Raising a 2-RDM bound without knowing the answer: 8 electrons in 7 orbitals of NiCl(CO)₃⁻ with its Ni–C7 bond stretched to 3.95 Å

NiCl(CO)₃⁻, square planar at the metal, with its Ni–C7 bond stretched from 1.76 to 3.95 Å. Bond lengths in Å: Ni–C3, Ni–C5 1.76; C5–O6 1.15. We keep 8 electrons in 7 localized RHF/6-31G orbitals, and freeze the other 80. Filled in the mean field: 1 = σ(Ni–C5), 2 = σ(Ni–C3), 3 = p(O4), 4 = p(C3) + p(C5). Empty: 5 = p(C3) − p(C5) + p(O6), 6 = σ*(Ni–C5), 7 = σ*(Ni–C3).

H = Σ h_pq E_pq + ½ Σ (pq|rs)(E_pq E_rs − δ_qr E_ps), where E_pq = a_p†a_q + b_p†b_q, and a and b annihilate up and down electrons. Our bounds are for this finite model, defined by these rounded integrals, with h_pq = h_qp, (pq|rs) = (qp|rs) = (rs|pq) and all others zero. Repulsion integrals under 10 were replaced by their mean field. All energies are in millihartree.
h11 = −2760, h22 = −3080, h33 = −2508, h44 = −2229, h55 = −2143, h66 = −1939, h77 = −1709, h12 = −64, h16 = 37, h17 = 57, h26 = 67, h27 = 192, h34 = −277, h35 = −33, h45 = −170, h67 = 275
(11|11) = 652, (11|22) = 285, (11|33) = 186, (11|44) = 314, (11|55) = 394, (11|66) = 379, (11|77) = 301, (22|22) = 645, (22|33) = 307, (22|44) = 365, (22|55) = 340, (22|66) = 338, (22|77) = 356, (33|33) = 662, (33|44) = 253, (33|55) = 293, (33|66) = 184, (33|77) = 193, (44|44) = 306, (44|55) = 310, (44|66) = 272, (44|77) = 264, (55|55) = 391, (55|66) = 269, (55|77) = 249, (66|66) = 552, (66|77) = 445, (77|77) = 402
(14|14) = 28, (15|15) = 40, (16|16) = 53, (17|17) = 11, (24|24) = 43, (25|25) = 28, (26|26) = 14, (27|27) = 51, (34|34) = 24, (35|35) = 60, (45|45) = 88, (47|47) = 13, (67|67) = 110
(11|16) = −84, (11|17) = −29, (11|26) = −19, (11|27) = 15, (11|34) = −37, (11|35) = 60, (11|45) = −100, (11|67) = −57, (22|16) = 23, (22|17) = −14, (22|26) = −19, (22|27) = −92, (22|34) = 44, (22|35) = 23, (22|45) = 109, (22|67) = −58, (33|27) = −37, (33|34) = 74, (33|35) = −133, (33|45) = 55, (33|67) = −10, (44|27) = −29, (44|34) = 14, (44|35) = 25, (44|45) = 26, (44|67) = −24, (55|16) = −43, (55|17) = −10, (55|27) = −31, (55|35) = 25, (55|45) = −19, (55|67) = −26, (66|12) = −14, (66|16) = 55, (66|17) = −52, (66|26) = −54, (66|27) = 52, (66|34) = −14, (66|35) = 27, (66|67) = −168, (77|12) = −11, (77|16) = 50, (77|17) = −34, (77|26) = −41, (77|27) = 19, (77|35) = 21, (77|45) = 18, (77|67) = −124
(13|14) = −11, (13|15) = 12, (14|15) = −32, (15|56) = −13, (16|26) = −12, (16|27) = 11, (16|35) = −11, (16|45) = 32, (16|67) = −39, (17|67) = 29, (24|25) = 33, (24|46) = 10, (24|57) = −10, (26|67) = 35, (27|34) = −18, (27|45) = −34, (27|67) = −29, (34|35) = −17, (34|45) = 36, (35|45) = −13

We want a good lower bound on the energy E of the lowest singlet, and will compare with a trial state only at the end. The variational 2-RDM (two-electron reduced density matrix) lower bound, or bootstrap, is a semidefinite program. Its unknowns are the one- and two-body moments (expectation values), and it minimizes ⟨H⟩ under conditions that the true state meets. The moments that it finds, the minimizer, need not be those of any state. They can be taken real, and averaged over spin rotations and the changes of orbitals' signs that leave H unchanged. We start with the sum rules ⟨N⟩ = 8, ⟨E_pq N⟩ = 8⟨E_pq⟩ and ⟨S²⟩ = 0, and with ⟨O†O⟩ ≥ 0 for every O that removes two electrons (the P condition), adds two (Q) or moves one (G). At each step we try further conditions, going on to larger ones, up to a limit, if none gains much. We shortlist them by their results, and from that list keep the cheapest that gains at least nine tenths as much as the best.

For orbital 1, say, α1 = a1†a1, β1 = b1†b1, α1′ = 1 − α1, n1 = E11, m1 = 2 − n1, S1 is its spin, and z1, s1 and d1 project on zero, single and double occupation. Numbers are computed in floating point unless they are called proved. Proved bounds are rounded outwards. Unproved energies and gains can be off by 1 in their last digit, as we round them so that they add up. Working uses the printed numbers, an expectation value given without working uses the unrounded moments, and a 0 may be a small number rounded.

Step 1. P, Q and G give −12278.137. We show a few of the moments, rounded, in units of 10⁻⁴.
moment | meaning | minimizer
n5 | electrons in orbital 5 | 968
m4 | holes in orbital 4 | 801
m3 | holes in p(O4) | 202
m4n5 | holes in orbital 4 times electrons in orbital 5 | 1488
m3n5 | holes in p(O4) times electrons in orbital 5 | 386
m1n6 | holes in σ(Ni–C5) times electrons in σ*(Ni–C5) | 232
S3·S4 | spin correlation of p(O4) and orbital 4 | −76
S1·S6 | spin correlation of σ(Ni–C5) and σ*(Ni–C5) | −60
S4·S5 | spin correlation of orbital 4 and orbital 5 | −51
E54² | a pair from orbital 4 to orbital 5 | −3299
E61E54 | electrons from σ(Ni–C5) to σ*(Ni–C5) and from orbital 4 to orbital 5 | −1406
E53² | a pair from p(O4) to orbital 5 | −1315

Erdahl's T1 condition is ⟨O†O + OO†⟩ ≥ 0 for any sum O of products of three annihilators. The three-body terms cancel. T2 is like T1, but for products of a creator followed by two annihilators. The negative eigenvalues of the whole T1 matrix, over spin orbitals, add up to −849 in those units, with most weight on products of the orbitals 267 (12%), 145 (10%), 167 (8%) and 455 (6%). Those of T2 add up to −4526, led by 5†45 (3%), 6†45 (3%), 2†15 (3%) and 5†16 (3%).

To find the numbered tests, we scan thousands of simple inequalities at the minimizer, and pick a few that it breaks, favouring short ones with a large estimated gain.

(1) An odd number of electrons in σ(Ni–C3), σ*(Ni–C5) and σ*(Ni–C3) leaves a net spin. With Y = m2 − n6 − n7 + 1 and T = S2 + S6 + S7, Y + 2Tz is odd, so its square is at least 1, and averaging over rotations gives 3Y² + 4T² ≥ 3.
⟨Y²⟩ = ⟨1 + 3 m2 − n6 − n7 + 2 z2 + 2 d6 + 2 d7 − 2 m2n6 − 2 m2n7 + 2 n6n7⟩ = 10000 + 3(91) − 183 − 101 + 2(23) + 2(39) + 2(21) − 2(86) − 2(119) + 2(18) = 9781
⟨T²⟩ = ⟨¾ s2 + ¾ s6 + ¾ s7 + 2 S2·S6 + 2 S2·S7 + 2 S6·S7⟩ = ¾(44) + ¾(105) + ¾(58) + 2(−1) + 2(−36) + 2(−3) ≈ 75
⟨3Y² + 4T² − 3⟩ = 3(9781) + 4(75) − 30000 = −357, which is impossible.

(2) The spin of σ*(Ni–C5) can couple to σ(Ni–C5) only while that holds one electron, and S1·S6 is −¾ in a singlet and ¼ in a triplet. So S1·S6 ≥ −¾ s1.
⟨¾ s1 + S1·S6⟩ = ¾(73) + (−60) = −5.25, which is impossible.

T2′ extends T2 by letting each of its two squares add its own single annihilators, on any of the same orbitals, to O. Braces limit O to some orbitals. Three sets in braces give the orbitals for each of O's three factors. We can ask that a few orbitals have a positive reduced density matrix, with only the electron numbers and spins that the other orbitals can complete. Its higher moments are new unknowns, shared with any other condition on those orbitals. A triangle inequality says that the probabilities of an occupation pattern on three spin orbitals and of its opposite have a nonnegative sum.
A condition's cost is its number of Lagrange multipliers: one for an equation or inequality, and r(r + 1)/2 for each spin block with r rows, which makes 3724 for P, Q and G. Its least eigenvalue is that of its matrix at the current minimizer, in the moments' units, with a row for each distinct product of operators. Its gain is the rise in the bound when we add it and solve again. A density matrix has a row for each allowed state. Higher moments are chosen to make the least eigenvalue as large as possible, even where kept conditions share them.
To search for good orbitals for a type of condition, we estimate the gains of many choices, solve with up to three of the most promising, and list the best. Other candidates may just take the orbitals of a numbered test. In all we solve with 17 conditions, and list 10.
condition | cost | least eigenvalue | gain
(2) alone | 1 | – | 0.035
(1) for every choice of orbitals | 35 | – | 0.193
(2) for every choice of orbitals | 42 | – | 0.049
T2′ on {1,6} | 81 | −4.3 | 0.042
density matrix of {1,5,6} | 105 | −1.6 | 0.659
density matrix of {2,6,7} | 105 | −0.92 | 0.331
density matrices of all pairs | 315 | −1.1 | 0.059
T2 on {1,2,6}†{1,2}{6,7} | 378 | −15 | 0.599
T1 on {6,7}{1,2,5,6}{1,5,6,7} | 510 | −18 | 0.680
all triangle inequalities | 728 | −15 | 0.203
We keep the density matrix of {1,5,6}, and the bound rises to −12277.478.

Step 2. From here on we mostly pick moments that have changed a lot, or that a test below depends on.
moment | meaning | last minimizer | minimizer
m2 | holes in σ(Ni–C3) | 91 | 88
z2 | σ(Ni–C3) empty | 23 | 24
S1·S5 | spin correlation of σ(Ni–C5) and orbital 5 | 11 | 2
S5·S6 | spin correlation of orbital 5 and σ*(Ni–C5) | −11 | −1
E54² | a pair from orbital 4 to orbital 5 | −3299 | −3324

The negative eigenvalues of T1 add up to −717, led by 267 (13%), 167 (7%), 155 (6%) and 157 (6%). Those of T2 add up to −3889, led by 2†15 (3%), 5†45 (3%), 2†14 (2%) and 5†26 (2%).

(3) The spin of σ*(Ni–C3) can couple to σ(Ni–C3) only while that holds one electron. So S2·S7 ≥ −¾ s2.
⟨¾ s2 + S2·S7⟩ = ¾(41) + (−35) = −4.25, which is impossible.

(4) An odd number of electrons in σ(Ni–C3), σ*(Ni–C5) and σ*(Ni–C3) leaves a net spin. With Y = m2 − n6 − n7 + 1 and T = S2 − S6 + S7, Y + 2Tz is odd, so 3Y² + 4T² ≥ 3.
⟨Y²⟩ = ⟨1 + 3 m2 − n6 − n7 + 2 z2 + 2 d6 + 2 d7 − 2 m2n6 − 2 m2n7 + 2 n6n7⟩ = 10000 + 3(88) − 166 − 102 + 2(24) + 2(36) + 2(21) − 2(87) − 2(116) + 2(26) = 9804
⟨T²⟩ = ⟨¾ s2 + ¾ s6 + ¾ s7 − 2 S2·S6 + 2 S2·S7 − 2 S6·S7⟩ = ¾(41) + ¾(94) + ¾(61) − 2(−1) + 2(−35) − 2(0) = 79
⟨3Y² + 4T² − 3⟩ = 3(9804) + 4(79) − 30000 = −272, which is impossible.

We solve with 15 conditions, and list 10.
condition | cost | least eigenvalue | gain
(3) alone | 1 | – | 0.035
(3) for every choice of orbitals | 42 | – | 0.035
(4) for every choice of orbitals | 105 | – | 0.089
density matrix of {2,6,7} | 105 | −0.85 | 0.254
T1 on {1,2,6,7} | 220 | −18 | 0.458
T2 on {1,2}†{1,2}{2,6,7} | 308 | −11 | 0.231
density matrices of all pairs | 315 | −2.3 | 0.046
T1 on {6,7}{1,2,5,6}{1,5,6,7} | 510 | −16 | 0.419
all triangle inequalities | 728 | −12 | 0.116
T2′ on {1,2,6}†{6,7}{1,2,7} | 981 | −15 | 0.327
We keep T1 on {1,2,6,7}, and the bound rises to −12277.020.

Step 3.
moment | meaning | last minimizer | minimizer
m1 | holes in σ(Ni–C5) | 158 | 152
n7 | electrons in σ*(Ni–C3) | 102 | 90
m1m2 | holes in σ(Ni–C5) times holes in σ(Ni–C3) | 95 | 39
m2n6 | holes in σ(Ni–C3) times electrons in σ*(Ni–C5) | 87 | 40
E54 | an electron from orbital 4 to orbital 5 | −394 | −391

The negative eigenvalues of T1 add up to −434, led by 155 (9%), 157 (9%), 246 (6%) and 455 (6%). Those of T2 add up to −2827, led by 5†46 (4%), 5†45 (3%), 4†15 (3%) and 2†15 (3%).

(5) An odd number of electrons in σ(Ni–C5), σ*(Ni–C5) and σ*(Ni–C3) leaves a net spin. With Y = m1 − n6 − n7 + 1 and T = S1 + 2 S2 + S6 + S7, Y + 2Tz is odd, so 3Y² + 4T² ≥ 3.
⟨Y²⟩ = ⟨1 + 3 m1 − n6 − n7 + 2 z1 + 2 d6 + 2 d7 − 2 m1n6 − 2 m1n7 + 2 n6n7⟩ = 9950
⟨T²⟩ = ⟨¾ s1 + 3 s2 + ¾ s6 + ¾ s7 + 4 S1·S2 + 2 S1·S6 + 2 S1·S7 + 4 S2·S6 + 4 S2·S7 + 2 S6·S7⟩ = 28
⟨3Y² + 4T² − 3⟩ = 3(9950) + 4(28) − 30000 = −38, which is impossible.

(6) This tests the amplitude for moving two electrons from orbitals 4 and 5 to σ(Ni–C3) and σ*(Ni–C3) with the T2 operators u = a4†a2a7, v = a5†a2a7, w = b2†a2b4 and x = b7†b5a7, writing (u,v) for ⟨u†v + vu†⟩.
(u,u) = ⟨α2α4′α7 + α2′α4α7′⟩ = ⟨½ m2 − ¼ m2m4 − ¼ m2n7 + ¼ m4n7 − ⅓ S2·S4 + ⅓ S2·S7 − ⅓ S4·S7⟩ = ½(85) − ¼(71) − ¼(108) + ¼(71) − ⅓(−3) + ⅓(−33) − ⅓(4) ≈ 4.2
(v,v) = ⟨α2α5′α7 + α2′α5α7′⟩ = ⟨½ n7 + ¼ m2n5 − ¼ m2n7 − ¼ n5n7 − ⅓ S2·S5 + ⅓ S2·S7 − ⅓ S5·S7⟩ = ½(90) + ¼(97) − ¼(108) − ¼(105) − ⅓(5) + ⅓(−33) − ⅓(−6) ≈ 5.3
(w,w) = ⟨α2β2′β4 + α2′β2β4′⟩ = ⟨½ m2 − z2 − ⅔ S2·S4⟩ = ½(85) − 21 − ⅔(−3) = 23.5
(x,x) = ⟨β5α7β7′ + β5′α7′β7⟩ = ⟨½ n7 − d7 − ⅔ S5·S7⟩ = ½(90) − 18 − ⅔(−6) = 31
(u,v) = ⟨a5†a4α2′ − a5†a4α7⟩ = ⟨⅙ E54m2 − ⅙ E54n7 + ⅙ E52E24 + ⅙ E74E57⟩ = ⅙(25) − ⅙(18) + ⅙(3) + ⅙(−2) ≈ 1.3
(u,w) = ⟨a7†b2†b4a4⟩ = ⟨½ E24E74⟩ = ½(4) = 2
(u,x) = ⟨a2†b7†b5a4⟩ = ⟨⅓ E24E75 + ⅙ E74E25⟩ = ⅓(38) + ⅙(22) ≈ 16.3
(v,w) = ⟨a7†b2†b4a5⟩ = ⟨⅓ E24E75 + ⅙ E74E25⟩ = ⅓(38) + ⅙(22) ≈ 16.3
(v,x) = ⟨a5†b5†b7a2⟩ = ⟨½ E52E57⟩ = ½(−10) = −5
(w,x) = 0
For O = 2u − 2v + w − x, (O,O) = 4(4.2) + 4(5.3) + 23.5 + 31 − 8(1.3) + 4(2) − 4(16.3) − 4(16.3) + 4(−5) − 2(0) ≈ −60, which is impossible.

We solve with 14 conditions, and list 8.
condition | cost | least eigenvalue | gain
(5) alone | 1 | – | 0.008
(6) with any coefficients | 10 | −6.5 | 0.053
T2′ on {2,4,5}†{2}{4,5,7} | 396 | −8.1 | 0.081
T2 on {2,4,5,7}†{2,5}{4,7} | 664 | −8.0 | 0.107
all triangle inequalities | 728 | −0.87 | 0.004
T1 on {1,3,4,5,6} | 875 | −20 | 0.211
density matrix of {1,3,4,5} | 902 | −0.34 | 0.422
T1 on {1,5,7}{2,6,7}{2,4,5,7} | 1299 | −10 | 0.274
The last addition has cut the gain of all triangle inequalities from 0.116 to 0.004. We keep the density matrix of {1,3,4,5}, and the bound rises to −12276.598.

Step 4.
moment | meaning | last minimizer | minimizer
m1m3 | holes in σ(Ni–C5) times holes in p(O4) | 51 | 14
m1n5 | holes in σ(Ni–C5) times electrons in orbital 5 | 188 | 132
E42² | a pair from σ(Ni–C3) to orbital 4 | 103 | 116
E52² | a pair from σ(Ni–C3) to orbital 5 | −524 | −606
E24E75 | electrons from orbital 4 to σ(Ni–C3) and from orbital 5 to σ*(Ni–C3) | 38 | 44

The negative eigenvalues of T1 add up to −331, led by 256 (9%), 455 (6%), 157 (6%) and 147 (6%). Those of T2 add up to −2041, led by 5†45 (4%), 4†27 (3%), 5†27 (3%) and 1†25 (3%).

(7) This tests the amplitude for moving a pair from σ(Ni–C3) to orbital 4 with the T2 operators u = a4†a2a7, v = b2†a2b5 and w = b2†b4a7.
(u,u) = ⟨α2α4′α7 + α2′α4α7′⟩ = ⟨½ m2 − ¼ m2m4 − ¼ m2n7 + ¼ m4n7 − ⅓ S2·S4 + ⅓ S2·S7 − ⅓ S4·S7⟩ = ½(86) − ¼(68) − ¼(111) + ¼(70) − ⅓(−2) + ⅓(−31) − ⅓(5) ≈ 4.4
(v,v) = ⟨α2β2′β5 + α2′β2β5′⟩ = ⟨½ m2 − z2 − ⅔ S2·S5⟩ = ½(86) − 23 − ⅔(5) ≈ 16.7
(w,w) = ⟨β2′β4α7 + β2β4′α7′⟩ = ⟨½ m4 − ¼ m2m4 + ¼ m2n7 − ¼ m4n7 − ⅓ S2·S4 + ⅓ S2·S7 − ⅓ S4·S7⟩ = ½(779) − ¼(68) + ¼(111) − ¼(70) − ⅓(−2) + ⅓(−31) − ⅓(5) ≈ 371
(u,v) = ⟨a7†b2†b5a4⟩ = ⟨⅙ E24E75 + ⅓ E74E25⟩ = ⅙(44) + ⅓(21) ≈ 14.3
(u,w) = ⟨a4†b4†b2a2⟩ = ⟨½ E42²⟩ = ½(116) = 58
(v,w) = ⟨−a7†b4†b5a2⟩ = ⟨−⅙ E42E75 − ⅓ E72E45⟩ = −⅙(159) − ⅓(−216) = 45.5
For O = 10u − 4v − w, (O,O) = 100(4.4) + 16(16.7) + 371 − 80(14.3) − 20(58) + 8(45.5) ≈ −862, which is impossible.

We solve with 13 conditions, and list 8.
condition | cost | least eigenvalue | gain
(7) with any coefficients | 6 | −7.2 | 0.053
T2′ on {2,7} | 81 | −0.70 | 0.002
density matrices of all pairs | 315 | −0.17 | 0.002
density matrix of {2,4,5,7} | 902 | −0.31 | 0.292
density matrix of {1,2,6,7} | 902 | −0.23 | 0.481
T1 on {1,5,7}{2,6,7}{2,4,5,7} | 1299 | −8.3 | 0.265
T1 on {1,5,7}{2,4,6,7}{2,5,6,7} | 1621 | −8.3 | 0.278
T2′ on {2,4,5,7}†{2,7}{1,2,4} | 1695 | −11 | 0.221
We keep the density matrix of {1,2,6,7}, and the bound rises to −12276.117.

Step 5.
moment | meaning | last minimizer | minimizer
m1m2 | holes in σ(Ni–C5) times holes in σ(Ni–C3) | 43 | 16
m1n7 | holes in σ(Ni–C5) times electrons in σ*(Ni–C3) | 39 | 20
m2m4 | holes in σ(Ni–C3) times holes in orbital 4 | 68 | 75
S4·S7 | spin correlation of orbital 4 and σ*(Ni–C3) | 5 | 7
E54² | a pair from orbital 4 to orbital 5 | −3308 | −3320

The negative eigenvalues of T1 add up to −254, led by 455 (8%), 256 (7%), 157 (5%) and 267 (5%). Those of T2 add up to −1508, led by 5†45 (4%), 4†27 (4%), 4†45 (4%) and 5†27 (3%).

(8) This tests the amplitude for moving two electrons from orbitals 4 and 5 to σ(Ni–C3) and σ*(Ni–C3) with the T2 operators u = a4†a2a7, v = b7†b5a7 and w = b4†a2b7.
(u,u) = ⟨α2α4′α7 + α2′α4α7′⟩ = ⟨½ m2 − ¼ m2m4 − ¼ m2n7 + ¼ m4n7 − ⅓ S2·S4 + ⅓ S2·S7 − ⅓ S4·S7⟩ = ½(85) − ¼(75) − ¼(102) + ¼(69) − ⅓(−4) + ⅓(−31) − ⅓(7) ≈ 4.2
(v,v) = ⟨β5α7β7′ + β5′α7′β7⟩ = ⟨½ n7 − d7 − ⅔ S5·S7⟩ = ½(77) − 17 − ⅔(−8) ≈ 26.8
(w,w) = ⟨α2β4′β7 + α2′β4β7′⟩ = ⟨½ m2 − ¼ m2m4 − ¼ m2n7 + ¼ m4n7 + ⅓ S2·S4 − ⅓ S2·S7 − ⅓ S4·S7⟩ = ½(85) − ¼(75) − ¼(102) + ¼(69) + ⅓(−4) − ⅓(−31) − ⅓(7) ≈ 22.2
(u,v) = ⟨a2†b7†b5a4⟩ = ⟨⅓ E24E75 + ⅙ E74E25⟩ = ⅓(41) + ⅙(18) ≈ 16.7
(u,w) = ⟨a4†b7†b4a7⟩ = ⟨−⅔ S4·S7⟩ = −⅔(7) ≈ −4.7
(v,w) = 0
For O = 6u − 3v + w, (O,O) = 36(4.2) + 9(26.8) + 22.2 − 36(16.7) + 12(−4.7) − 6(0) = −243, which is impossible.

We solve with 11 conditions, and list 6.
condition | cost | least eigenvalue | gain
T2 on {4,7}†{7}{2,5} | 46 | −6.4 | 0.032
density matrices of all pairs | 315 | 0.08 | 0.000
T2 on {2,4,5,7}†{2,7}{2,5,7} | 606 | −8.6 | 0.099
T1 on {2,7}{1,2,6}{3,4,5} | 681 | −6.5 | 0.170
T1 on {2,4,5,6,7} | 875 | −6.2 | 0.096
density matrix of {2,4,5,7} | 902 | −0.27 | 0.339
We keep the density matrix of {2,4,5,7}, and the bound rises to −12275.778.

Step 6.
moment | meaning | last minimizer | minimizer
m2m4 | holes in σ(Ni–C3) times holes in orbital 4 | 75 | 56
S4·S7 | spin correlation of orbital 4 and σ*(Ni–C3) | 7 | 3
S5·S7 | spin correlation of orbital 5 and σ*(Ni–C3) | −8 | −4
E42² | a pair from σ(Ni–C3) to orbital 4 | 96 | 73
E54² | a pair from orbital 4 to orbital 5 | −3320 | −3339

The negative eigenvalues of T1 add up to −173, led by 256 (11%), 157 (10%), 246 (8%) and 257 (7%). Those of T2 add up to −1092, led by 5†45 (5%), 4†45 (4%), 5†46 (3%) and 1†25 (3%).

Doublet or quartet limits O to that spin. Three-positivity is ⟨O†O⟩ ≥ 0 for every O with terms of degree one and three, with the three-body moments as new unknowns.
We solve with 12 conditions, and list 7.
condition | cost | least eigenvalue | gain
T1 on {2,7}{1,2,6}{3,4,5} | 681 | −7.0 | 0.136
density matrix of {1,2,5,6} | 902 | −0.09 | 0.147
three-positivity on {1,2,3} | 1094 | 0.85 | 0.000
T2′ on {3,4,5}†{1,3,6}{1,4,5,6} | 2863 | −1.8 | 0.022
T2′ on {1,2,5,6} | 2928 | −1.8 | 0.007
quartet T2 on {1,3,4,5,6,7}†{1,4,5,6,7}{2,4,5,6,7} | 4095 | −8.4 | 0.193
all of T1 | 6958 | −12 | 0.316
We keep all of T1, and the bound rises to −12275.462.

We stop here, at our limit of six steps.

How much is still missing? The bound has risen by 2.675, while the sum of T2's negative eigenvalues, in units of 10⁻⁴, has gone from −4526 to −362. But that sum can't see what T2 itself misses, so a small one doesn't mean a small gap. To know, we need an upper bound.
A configuration lists the number of electrons in each orbital. The upper bound comes from a trial state, here the lowest singlet eigenvector, at −12274.366. Its main configurations, with their weights rounded down, are 2222000 94.3%, 2220200 2.7%, 2211200 0.89%, 1221110 0.41%, 2202200 0.39%, 2121101 0.28%. So the gap was 3.771 and is now 1.096, with 71% of it closed.

These six additions cost 9989. Leaving out each addition in turn would lose 0.108, 0.000, 0.120, 0.236, 0.078 and 0.316. So T1 on {1,2,6,7} could now be dropped. For comparison, P, Q and G would leave 1.699 with all of T1 at a cost of 6958, or 0.128 with all of T2′ at a cost of 74781.

For the conditions that we kept, the Lagrange multipliers write H as a constant plus terms with nonnegative expectation values (a sum-of-squares certificate, too long to print). Rounding them and the trial state, checking in exact arithmetic and rounding the result outwards proves −12275.463 ≤ E ≤ −12274.366.
Evaluating the certificate in the trial state shows where the remaining gap is, rounded so as to add up: 0.011 in P, 0.066 in Q, 0.491 in G, 0.044 in the density matrix of {1,5,6}, 0.111 in the density matrix of {1,3,4,5}, 0.041 in the density matrix of {1,2,6,7}, 0.024 in the density matrix of {2,4,5,7} and 0.308 in all of T1. The other condition has under 0.001.